Which operators carry a lower bound: 4 electrons in 4 orbitals of adenine with its C4–H13 bond stretched to 1.40 Å

Adenine (C₅H₅N₅, SMILES Nc1ncnc2[nH]cnc12, with its heavy atoms numbered from the left), with its C4–H13 bond stretched from 1.08 to 1.40 Å. Bond lengths in Å: N3–C4, C4–N5 1.32; N5–C6 1.33. We keep 4 electrons in 4 localized RHF/6-31G orbitals, and freeze the other 66. Filled in the mean field: 1 = π(C4–N5–C6), 2 = σ(C4–H13). Empty: 3 = σ*(C4–H13), 4 = π*(N3–C4–N5).

Let a_p and b_p remove an up and a down electron from orbital p, and E_pq = a_p†a_q + b_p†b_q. Then H = Σ h_pq E_pq + ½ Σ (pq|rs) (E_pq E_rs − δ_qr E_ps) is defined by these rounded integrals, with h_pq = h_qp and (pq|rs) = (qp|rs) = (rs|pq). Any others are set to zero. That can drop small repulsion integrals, apart from their mean field, which we add to h. With that and the rounding, this H is only a model of the active space. Energies are in millihartree.
h11 = −1539, h22 = −1768, h33 = −1202, h44 = −1196, h14 = 50, h23 = −142
(11|11) = 482, (11|22) = 291, (11|33) = 292, (11|44) = 394, (22|22) = 606, (22|33) = 580, (22|44) = 387, (33|33) = 597, (33|44) = 388, (44|44) = 474
(12|12) = 8, (13|13) = 5, (14|14) = 90, (23|23) = 164, (24|24) = 26, (34|34) = 21
(11|14) = 71, (11|23) = 63, (22|14) = −67, (22|23) = 21, (33|14) = −65, (44|14) = −33, (44|23) = 106
(12|13) = 6, (12|24) = −13, (12|34) = −11, (13|24) = −10, (13|34) = −9, (14|23) = −30, (24|34) = 21

E₀ is the lowest energy of this finite-basis H for 4 electrons with total spin 0. ⟨H⟩ is linear in the moments γ_pq = ⟨E_pq⟩ and Γ(pq|rs) = ⟨E_pq E_rs⟩ − δ_qr γ_ps, the spin-free one- and two-electron reduced density matrices (RDMs). As H is real, we can take the state to be real, with γ_pq = γ_qp and Γ(pq|rs) = Γ(rs|pq) = Γ(qp|sr). Minimizing ⟨H⟩ over all values of the moments that meet a chosen set of necessary conditions is a semidefinite program, and gives a lower bound (the variational 2-RDM method, or bootstrap).

Our operators are the excitations E_pq, the triplet excitations M_pq = √6 b_p†a_q, the singlet pairs S_pq = b_q a_p + b_p a_q, the triplet pairs T_pq = √6 a_q a_p, the hole pairs S† and T†, and c_p = √2 a_p and c†. The square roots only clear fractions. Averaging a state over all directions of its spin leaves γ and Γ unchanged, so we always do so, for trial states too. Then γ and Γ determine the averages of our operators' products. Normal ordering gives
⟨E_pq†E_rs⟩ = δ_pr γ_qs + Γ(qp|rs)
⟨M_pq†M_rs⟩ = 3δ_pr γ_qs − Γ(qp|rs) − 2Γ(qs|rp)
⟨S_pq†S_rs⟩ = Γ(pr|qs) + Γ(ps|qr)
⟨T_pq†T_rs⟩ = Γ(pr|qs) − Γ(ps|qr)
For holes, add 2δ_pq w_rs + 2δ_rs w_pq − δ_ps w_rq − δ_rq w_ps to each Γ(pq|rs), where w = δ − γ.

The N-representability conditions that we impose are:
- Sum rules, two for the number of electrons and one for the total spin: R = Σ γ_pp − 4, R_pq = Σ_r Γ(pq|rr) − 3γ_pq and V_pq = Σ_r Γ(pr|rq) are zero.
- Box bounds: 0 ≤ γ_pp ≤ 2, 0 ≤ Γ(pp|qq) ≤ 4, and any other γ is within ±1 and Γ within ±2.
- ⟨A†A⟩ ≥ 0 for each single operator A above.
- The square O†O has ⟨O†O⟩ ≥ 0 for every real combination O of the operators in a chosen basis, so that their moment matrix ⟨A†B⟩ is positive semidefinite. It has a block for each type of operator, and the constant 1 counts as type E. Complete blocks give the P (S, T), Q (S†, T†) and G (E, M) conditions.

This H is small enough to diagonalize, so we do that first. To make a trial state, we take the main kets of the exact lowest state, and optimize and round their amplitudes. This trial state, which we don't normalize, gives an upper bound. In its kets, pq creates the singlet pair a_p†b_q† + a_q†b_p†, and pp creates a_p†b_p†.
ψ = 200|11 22⟩ − 28|11 33⟩ − 18|22 44⟩ − 4|14 22⟩ − 3|11 44⟩ − 3|12 34⟩ + 3|33 44⟩ + 2|14 23⟩
Its energy is U ≈ −4411.628, and its correlation energy, counted from its first ket, is 34. The orbitals hold 1.98, 1.96, 0.04 and 0.02 electrons. By the gap we mean U minus the lower bound, and by a gain or loss a rise or fall of the lower bound. We also use E₀ to judge our progress and decide when to stop.

We start with all 73 operators in the basis. The bound is then −4413.113, and the gap is 1.485. Adding the T1 and T2 conditions as well, ⟨O†O + OO†⟩ ≥ 0 for every cubic O, would leave 0.157. The question is which of our operators the bound needs, if we let the gap grow to a limit of about 6.7. Choices are made before rounding, and ties or very near ties are broken arbitrarily. Gains, losses and computed bounds follow from the rounded gaps, so a very small gain or loss shows as zero. Moments, matrix entries, weights and other diagnostics are each rounded from unrounded values, so they can disagree in the last digits, or show as zero when small. Numbers are computed in floating point unless they are called proved. Proved bounds are rounded outwards, and the windows between them come from the printed numbers, as do percentages. By the minimizer we mean the optimal moments, taken near their analytic centre if they aren't unique.

Leaving aside the smallest blocks:
block | operators | gap without it | gap with no other block
E | 17 | 25.91 | 32.9
M | 16 | 3.45 | 35.9
S | 10 | 2.146 | 356
S† | 10 | 2.146 | 349
T | 6 | 1.485 | 2667
T† | 6 | 1.485 | 2667

The dual solution is a certificate: it writes ⟨H⟩ as the bound plus nonnegative terms, such as weighted squares. A term's slack is its value in ψ, so the slacks add up to the gap and show where the bound, or ψ, falls short. In a tight certificate, an operator's square can therefore have a large weight only if the operator nearly annihilates ψ. A certificate's split into squares isn't unique, so squares that we quote in different places can come from different splits.

These are some of the certificate's main squares:
weight | operator | slack
283 | E23 − 0.22 E33 − 0.2 E22 + 0.4 + … | 0.15
143 | E14 − 0.94 E33 − 0.92 E22 + 1.89 + … | 0.12
103 | M44 + 0.53 M33 + 0.41 M11 − 0.12 M23 + … | 0.18
91 | S22† + 0.14 S33† + 0.14 S23† + 0.09 S11† + … | 0.07
63 | S44 − 0.43 S14 + 0.19 S33 + 0.13 S23 + … | 0.07
60 | M14 − 0.18 M11 − 0.13 M33 − 0.13 M23 + … | 0.07
42 | S33 + 0.14 S22 − 0.14 S23 + … | 0.07
The sum E22 + E33 counts the electrons in σ(C4–H13) and σ*(C4–H13) together, and that number fluctuates much less than its parts: its variance is 0.00087 in ψ, against 0.077 for E33 alone.
Since E14 puts an electron into the nearly full π(C4–N5–C6), it nearly annihilates ψ, and its square averages to only 0.020 there.
To see why S22† and S33† go together, note that S22†|11 33⟩ = S33†|11 22⟩. These kets have amplitudes −28 and 200 in ψ, so they cancel in S22† + 0.14 S33†. Its square averages to 0.0010 in ψ, against 0.078 for S22† alone.

We first remove the whole of blocks T, c and c†, which leaves a gap of 1.485. We then try removing each operator in turn, and drop E11, E13, E24, M12, M13, M21, M22, M24, M31, M34, M42, M43, S13, S12†, S13†, S24†, S34†, T12†, T13†, T24† and T34†, which add little. That leaves a gap of 1.492. From here we remove one operator at a time. Removing an operator is like adding an infinite ε to its diagonal entry in the moment matrix. As ε grows, the bound falls at the rate Z, the operator's diagonal entry in the certificate's Gram matrix. But Z shrinks as other operators take over, at first over the range r = −Z/(dZ/dε). So Zr is a rough guide to the loss. It is usually too low, and far too low if the others can't take over fully. One extra solve gives Z and r for every operator, from the interior-point solver's Hessian on the central path at a barrier weight of gap/200. The first time, we try every removal by solving again. After that we try the four with the least Zr, five at random, and those that lost least when last tried. We take the one that loses least, and the tables show it with a random sample of the others that we tried.

With 38 operators left, the gap is 1.492. We try 38 removals, and show 6.
operator | Z | r | Zr | loss
E31 | 0.016 | 1.1 | 0.018 | 0.015
M11 | 16 | 0.0047 | 0.075 | 0.135
M33 | 31 | 0.0063 | 0.20 | 0.640
S24 | 1.6 | 0.010 | 0.016 | 0.018
S14† | 23 | 0.0010 | 0.023 | 0.674
S22† | 66 | 0.0022 | 0.15 | 0.955
We remove E31, which moves an electron from π(C4–N5–C6) to σ*(C4–H13).

With 37 operators left, the gap is 1.507. We try 11 removals, and show 5.
operator | Z | r | Zr | loss
E14 | 136 | 0.0063 | 0.86 | 6.55
S23 | 15 | 0.0011 | 0.017 | 1.97
S24 | 1.7 | 0.010 | 0.017 | 0.018
S23† | 12 | 0.0013 | 0.016 | 0.333
S33† | 1.4 | 0.10 | 0.14 | 0.137
We remove S24, which takes a singlet pair from σ(C4–H13) and π*(N3–C4–N5).
The new minimizer has Γ(34|43) = −0.003 (0.001 in ψ; coefficient 21 in ⟨H⟩, counting every term with this moment) and Γ(13|24) = 0.035 (0.010 in ψ; coefficient −20 in ⟨H⟩). For A = S34, B = S24 and C = S12,
⟨A†A⟩ = Γ(33|44) + Γ(34|43) = 0.00580
⟨A†B⟩ = Γ(23|44) + Γ(24|43) = −0.0042, ⟨B†B⟩ = Γ(22|44) + Γ(24|42) = 0.016
⟨A†C⟩ = Γ(13|24) + Γ(14|23) = 0.1061, ⟨B†C⟩ = Γ(12|24) + Γ(14|22) = −0.038, ⟨C†C⟩ = Γ(11|22) + Γ(12|21) = 1.94
So O = A + 0.1B − 0.05C has ⟨O†O⟩ = −0.00026, against 0.00073 in ψ.

Next we remove E42, which leaves a gap of 1.555.

With 35 operators left, the gap is 1.555. We try 12 removals, and show 6.
operator | Z | r | Zr | loss
M11 | 16 | 0.0049 | 0.078 | 0.137
S11 | 0.57 | 0.20 | 0.11 | 0.132
S33 | 32 | 0.0013 | 0.042 | 1.236
S14† | 23 | 0.0010 | 0.023 | 0.636
S23† | 12 | 0.0014 | 0.017 | 0.334
S33† | 1.3 | 0.10 | 0.13 | 0.119
We remove S33†, which puts a singlet pair into σ*(C4–H13). That makes the constant matter more: its loss rises from 0.342 to 0.793.
The new minimizer has Γ(24|24) = −0.060 (−0.029 in ψ; coefficient 26 in ⟨H⟩) and Γ(13|13) = −0.012 (0.000 in ψ; coefficient 5 in ⟨H⟩). For A = S22†, B = S11†, C = S33† and D = S44†,
⟨A†A⟩ = 4 − 4γ22 + 2Γ(22|22) = 0.080
⟨A†B⟩ = 2Γ(12|12) = 0.002, ⟨B†B⟩ = 4 − 4γ11 + 2Γ(11|11) = 0.037
⟨A†C⟩ = 2Γ(23|23) = −0.559, ⟨B†C⟩ = 2Γ(13|13) = −0.025, ⟨C†C⟩ = 4 − 4γ33 + 2Γ(33|33) = 3.91
⟨A†D⟩ = 2Γ(24|24) = −0.119, ⟨B†D⟩ = 2Γ(14|14) = −0.38, ⟨C†D⟩ = 2Γ(34|34) = 0.02, ⟨D†D⟩ = 4 − 4γ44 + 2Γ(44|44) = 3.95
So O = A + 0.9B + 0.15C + 0.1D has ⟨O†O⟩ = −0.025, against 0.0006 in ψ.

With 34 operators left, the gap is 1.674. We try 14 removals, and show 8.
operator | Z | r | Zr | loss
1 | 676 | 0.0017 | 1.1 | 0.793
E34 | 25 | 0.013 | 0.33 | 0.527
E43 | 13 | 0.024 | 0.31 | 0.524
M11 | 9.3 | 0.0070 | 0.065 | 0.151
M32 | 1.8 | 1.8 | 3.2 | 1.83
S23 | 5.0 | 0.0027 | 0.014 | 2.54
S44† | 0.68 | 1.2 | 0.82 | 0.767
T23† | 10 | 0.0032 | 0.032 | 0.439
We remove M11, which flips the spin in π(C4–N5–C6).
The new minimizer has Γ(44|44) = 0.020 (0.017 in ψ) and Γ(14|41) = 0.0028 (0.0009 in ψ; coefficient 90 in ⟨H⟩). For A = M44 and B = M11,
⟨A†A⟩ = 3γ44 − 3Γ(44|44) = 0.0045
⟨A†B⟩ = −Γ(11|44) − 2Γ(14|41) = −0.0083, ⟨B†B⟩ = 3γ11 − 3Γ(11|11) = 0.0085
So O = A + 0.8B has ⟨O†O⟩ = −0.0033, against 0.0045 in ψ.

With 33 operators left, the gap is 1.825. We try 12 removals, and show 8.
operator | Z | r | Zr | loss
E12 | 17 | 0.0090 | 0.15 | 0.232
E21 | 9.0 | 0.017 | 0.15 | 0.249
E22 | 114 | 0.0054 | 0.62 | 1.75
E23 | 284 | 0.030 | 8.5 | 34.0
M14 | 6.0 | 0.0031 | 0.019 | 1.140
S11 | 0.79 | 1.0 | 0.79 | 11.41
S23 | 4.6 | 0.0034 | 0.016 | 2.62
T23† | 20 | 0.0012 | 0.024 | 0.374
We remove E12, which moves an electron from σ(C4–H13) to π(C4–N5–C6).
The new minimizer has Γ(12|34) = 0.024 (0.018 in ψ; coefficient −22 in ⟨H⟩) and Γ(34|34) = 0.013 (0.004 in ψ; coefficient 21 in ⟨H⟩). For A = E34, B = E12, C = E43 and D = E21,
⟨A†A⟩ = γ44 + Γ(34|43) = 0.0189
⟨A†B⟩ = Γ(12|43) = 0.0004, ⟨B†B⟩ = γ22 + Γ(12|21) = 0.019
⟨A†C⟩ = Γ(34|34) = 0.0125, ⟨B†C⟩ = Γ(12|34) = 0.0242, ⟨C†C⟩ = γ33 + Γ(34|43) = 0.039
⟨A†D⟩ = Γ(12|34) = 0.0242, ⟨B†D⟩ = Γ(12|12) = 0.0022, ⟨C†D⟩ = Γ(12|43) = 0.0004, ⟨D†D⟩ = γ11 + Γ(12|21) = 0.039
So O = A + 0.8B − 0.7C − 0.6D has ⟨O†O⟩ = −0.011, against 0.021 in ψ.

With 32 operators left, the gap is 2.057. We try 10 removals, and show 7.
operator | Z | r | Zr | loss
E21 | 17 | 0.040 | 0.68 | 0.868
E23 | 293 | 0.039 | 11 | 34.5
E41 | 1.5 | 1.0 | 1.5 | 7.01
S12 | 0.19 | 1.2 | 0.23 | 0.356
S23 | 4.6 | 0.0035 | 0.016 | 2.75
T14† | 39 | 0.00045 | 0.018 | 0.342
T23† | 10 | 0.0015 | 0.015 | 0.342
We remove T14†, which puts a triplet pair into π(C4–N5–C6) and π*(N3–C4–N5).
The new minimizer has Γ(13|42) = −0.028 (0.000 in ψ; coefficient −20 in ⟨H⟩) and Γ(12|43) = 0.029 (0.001 in ψ; coefficient −22 in ⟨H⟩). For A = T14† and B = T23†,
⟨A†A⟩ = 6 − 3γ11 − 3γ44 + Γ(11|44) − Γ(14|41) = 0
⟨A†B⟩ = Γ(12|43) − Γ(13|42) = 0.056, ⟨B†B⟩ = 6 − 3γ22 − 3γ33 + Γ(22|33) − Γ(23|32) = 0
So O = A − B has ⟨O†O⟩ = −0.11, against 0.001 in ψ.

Next we remove T23†, which leaves a gap of 2.399.

With 30 operators left, the gap is 2.399. We try 12 removals, and show 7.
operator | Z | r | Zr | loss
E14 | 65 | 0.0051 | 0.33 | 7.09
E34 | 39 | 0.027 | 1.1 | 0.78
S12 | 0.21 | 1.2 | 0.25 | 0.447
S14 | 5.1 | 0.0049 | 0.025 | 36.0
S23 | 4.6 | 0.0040 | 0.018 | 2.91
S34 | 57 | 0.021 | 1.2 | 0.447
S44† | 0.56 | 1.5 | 0.84 | 0.545
We remove S12, which takes a singlet pair from π(C4–N5–C6) and σ(C4–H13).
The new minimizer has Γ(13|24) = 0.06 (0.01 in ψ; coefficient −20 in ⟨H⟩). For A = S34 and B = S12,
⟨A†A⟩ = Γ(33|44) + Γ(34|43) = 0.001
⟨A†B⟩ = Γ(13|24) + Γ(14|23) = 0.136, ⟨B†B⟩ = Γ(11|22) + Γ(12|21) = 1.94
So O = A − 0.1B has ⟨O†O⟩ = −0.0068, against 0.0072 in ψ.

Next we remove S34, which leaves a gap of 2.846.

With 28 operators left, the gap is 2.846. We try 11 removals, and show 7.
operator | Z | r | Zr | loss
1 | 567 | 0.0024 | 1.4 | 1.78
E43 | 0.62 | 0.026 | 0.016 | 3.94
M14 | 8.6 | 0.0039 | 0.034 | 0.77
S14† | 48 | 0.0046 | 0.22 | 0.65
S22† | 1.4 | 0.15 | 0.21 | 9.92
S23† | 6.9 | 0.0050 | 0.035 | 0.24
S44† | 0.55 | 1.3 | 0.72 | 0.44
We remove S23†, which puts a singlet pair into σ(C4–H13) and σ*(C4–H13).
The new minimizer has Γ(12|13) = −0.049 (0.00 in ψ; coefficient 12 in ⟨H⟩), γ11 = 1.977, γ22 = 1.96, γ33 = 0.04, Γ(11|11) = 1.973, Γ(22|33) = 0.00 and Γ(23|32) = 0.00. For O = S23† + 0.8 S11†,
⟨O†O⟩ = [2 − γ22 − γ33 + Γ(22|33) + Γ(23|32)] + 0.64[4 − 4γ11 + 2Γ(11|11)] + 3.2Γ(12|13) = 0.000 + 0.024 − 0.157 = −0.133, against 0.023 in ψ.

With 27 operators left, the gap is 3.09. We try 12 removals, and show 8.
operator | Z | r | Zr | loss
1 | 568 | 0.0027 | 1.5 | 12.18
E23 | 247 | 0.027 | 6.7 | 42.3
E32 | 5.9 | 0.93 | 5.5 | 12.61
E34 | 44 | 0.025 | 1.1 | 0.38
E43 | 0.57 | 0.032 | 0.018 | 3.95
M33 | 11 | 0.011 | 0.12 | 15.95
S14† | 41 | 0.0056 | 0.23 | 0.75
S44† | 0.54 | 1.4 | 0.76 | 0.44
We remove E34, which moves an electron from π*(N3–C4–N5) to σ*(C4–H13).
The new minimizer has Γ(12|34) = 0.040 (0.018 in ψ; coefficient −22 in ⟨H⟩), γ11 = 1.977, γ44 = 0.023, Γ(12|21) = −1.933 and Γ(34|43) = −0.003. For O = E34 − 0.8 E21,
⟨O†O⟩ = [γ44 + Γ(34|43)] + 0.64[γ11 + Γ(12|21)] − 1.6Γ(12|34) = 0.0200 + 0.0282 − 0.0640 = −0.0158, against 0.018 in ψ.

With 26 operators left, the gap is 3.47. We try 13 removals, and show 6.
operator | Z | r | Zr | loss
E21 | 1.2 | 0.071 | 0.085 | 3.91
E41 | 1.8 | 1.7 | 3.1 | 7.53
S14 | 6.3 | 0.0065 | 0.041 | 76.8
S22 | 0.69 | 2.1 | 1.4 | 6.55
S14† | 24 | 0.0058 | 0.14 | 0.58
S44† | 0.19 | 0.68 | 0.13 | 0.23
We remove S44†, which puts a singlet pair into π*(N3–C4–N5). That makes the constant matter more: its loss rises from 12.45 to 17.92.
The new minimizer has Γ(12|12) = −0.026 (0.003 in ψ; coefficient 8 in ⟨H⟩), γ11 = 1.976, γ22 = 1.956, γ44 = 0.02, Γ(11|11) = 1.970, Γ(14|14) = −0.18, Γ(22|22) = 1.955, Γ(24|24) = −0.11 and Γ(44|44) = 0.02. For O = S11† + 0.6 S22† + 0.1 S44†,
⟨O†O⟩ = [4 − 4γ11 + 2Γ(11|11)] + 0.36[4 − 4γ22 + 2Γ(22|22)] + 0.01[4 − 4γ44 + 2Γ(44|44)] + 2.4Γ(12|12) + 0.4Γ(14|14) + 0.24Γ(24|24) = 0.036 + 0.031 + 0.040 − 0.062 − 0.072 − 0.026 = −0.053, against 0.028 in ψ.

With 25 operators left, the gap is 3.70. We try 12 removals, and show 9.
operator | Z | r | Zr | loss
E14 | 105 | 0.046 | 4.8 | 83.0
E21 | 1.2 | 0.073 | 0.088 | 3.92
E33 | 249 | 0.084 | 21 | 7.50
E43 | 1.3 | 0.064 | 0.083 | 3.92
M32 | 1.9 | 3.4 | 6.5 | 9.63
S14 | 8.0 | 0.0072 | 0.058 | 76.9
S44 | 88 | 0.053 | 4.7 | 176.3
S11† | 2.1 | 0.021 | 0.044 | 8.05
S14† | 14 | 0.0080 | 0.11 | 0.52
We remove S14†, which puts a singlet pair into π(C4–N5–C6) and π*(N3–C4–N5). That makes E22 matter more: its loss rises from 14.71 to 224.9.
The new minimizer has Γ(12|42) = 0.073 (0.00 in ψ; coefficient −26 in ⟨H⟩), γ11 = 1.97, γ22 = 1.957, γ44 = 0.03, Γ(11|44) = 0.01, Γ(14|41) = 0.01 and Γ(22|22) = 1.96. For O = S14† − 0.8 S22†,
⟨O†O⟩ = [2 − γ11 − γ44 + Γ(11|44) + Γ(14|41)] + 0.64[4 − 4γ22 + 2Γ(22|22)] − 3.2Γ(12|42) = 0.020 + 0.059 − 0.234 = −0.155, against 0.056 in ψ.

Every removal that we try now would take the gap past our limit, so we stop. A check of all the removals shows that the cheapest, of E21, would raise it to 8.14. We end with these 24 operators, for which the bound is −4415.85 and the gap is 4.22:
Block E: all but E11, E12, E13, E24, E31, E34 and E42
Block M: M14, M23, M32, M33, M41, M44
Block S: all but S12, S13, S24 and S34
Block S†: S11†, S22†

Losses don't add. Two operators that can stand in for each other lose more together than the sum, and two that need each other lose less. We try a random 40 of the 163 pairs that share an orbital or a block. These are the three that lose most relative to the sum, the two that lose least, and three more at random:
A | B | without A | without B | without both
E14 | E22 | 106.5 | 224.9 | 281.5
E14 | E41 | 106.5 | 8.02 | 429
E23 | E41 | 94.6 | 8.02 | 144.1
E23 | E43 | 94.6 | 3.92 | 98.5
E43 | S44 | 3.92 | 177.0 | 181.0
M23 | M32 | 54.3 | 9.87 | 145.9
M41 | S14 | 7.62 | 128.2 | 133.2
S23 | S44 | 148.6 | 177.0 | 241.4

For comparison, a greedy search upwards from an empty basis picks these, with the gap after each: M11 and M14 → 2086; M23 and M44 → 1382; M32 → 1032; M41 → 885; M22 → 788; E14, E23, E32 and E44 → 477; E24, E34, E42 and E43 → 307; E12 → 217.6; E13 → 134.9; E21 → 95.9; E33 → 71.0; S22† and S33† → 42.0; E41 → 31.8; S11† → 21.92; S44† → 10.14.

For a proof in whole numbers, we take the conditions that we chose, and leave out operators or split blocks wherever that loses little. We then search for whole numbers near their sum-of-squares certificate for 20⟨H⟩, by lattice reduction and simulated annealing, having found nothing good enough for 4⟨H⟩ or 10⟨H⟩. Each Gram matrix Z below is given by its lower triangle. It is positive semidefinite, since in Gaussian elimination every pivot is positive, and so Σ Z_AB ⟨A†B⟩ ≥ 0.

1: 19589
E23: 2285 5690
E33: −9697 −1253 4807
E22: −9648 −1144 4776 4752
E14: 6020 −432 −2964 −2959 2162
E44: −1286 595 624 630 −563 197
E32: −6 831 −15 0 −180 115 128
E41: 476 −320 −228 −233 230 −84 −58 38
Pivots: 19589, 5423, 4.0, 0.05, 27, 0.59, 0.13, 0.007

E21: 26
E43: −20 26
Pivots: 26, 11

M14: 1808
M23: 123 1783
M44: −307 −164 1197
M33: −61 416 23 169
M32: 49 −241 14 −60 35
M41: −166 51 48 21 −13 18
Pivots: 1808, 1775, 1133, 66, 0.02, 0.02

S14: 1230
S23: −200 1220
S44: −1191 210 1181
S33: −90 478 105 228
S22: −130 92 130 43 19
S11: −86 60 86 25 12 8
Pivots: 1230, 1187, 28, 36, 0.10, 0.009

S11†: 39
S22†: 28 21
Pivots: 39, 0.90

Single squares, with |O|² = O†O: 563|T14|² + 1801|T14†|²
Sum rules: −14422 R + 3639 R11 + 3704 R14 + 2181 R22 + 2520 R23 + 2201 R33 + 4299 R44 + 1087 V11 − 520 V14 − 953 V22 + 240 V23 − 987 V33 + 1473 V44
Subtract the averages of all these from 20⟨H⟩. For example, these coefficients of 20⟨H⟩ split as follows:
γ14: 2000 = 12824 (E) + 288 (M) − 11112 (sum rules)
Γ(11|14): 2840 = −344 (S) + 3184 (sum rules)
Γ(12|21): 160 = 26 (E) + 134 (sum rules)
Γ(14|14): 1800 = 460 (E) + 996 (M) + 344 (S)
Γ(14|22): −2680 = −6384 (E) + 3704 (sum rules)
Γ(14|23): −1200 = −1000 (E) − 200 (M)
Γ(14|32): −1200 = −980 (E) − 220 (M)
Γ(23|23): 3280 = 1662 (E) + 1446 (M) + 172 (S)
The remainder is −88323 + 82Γ(22|33) + 58Γ(33|44), which by the box bounds is at least −88323.
So E₀ ≥ −88323/20. The computed bound was −4415.85, so this shorter proof gives up 0.30.

With the trial state, we have proved −4416.15 ≤ E₀ ≤ −4411.62, a window of 4.53, or 13% of ψ's correlation energy. Our earlier diagonalization gave E₀ ≈ −4411.79, so the lower bound is off by 4.36 and the upper by 0.17.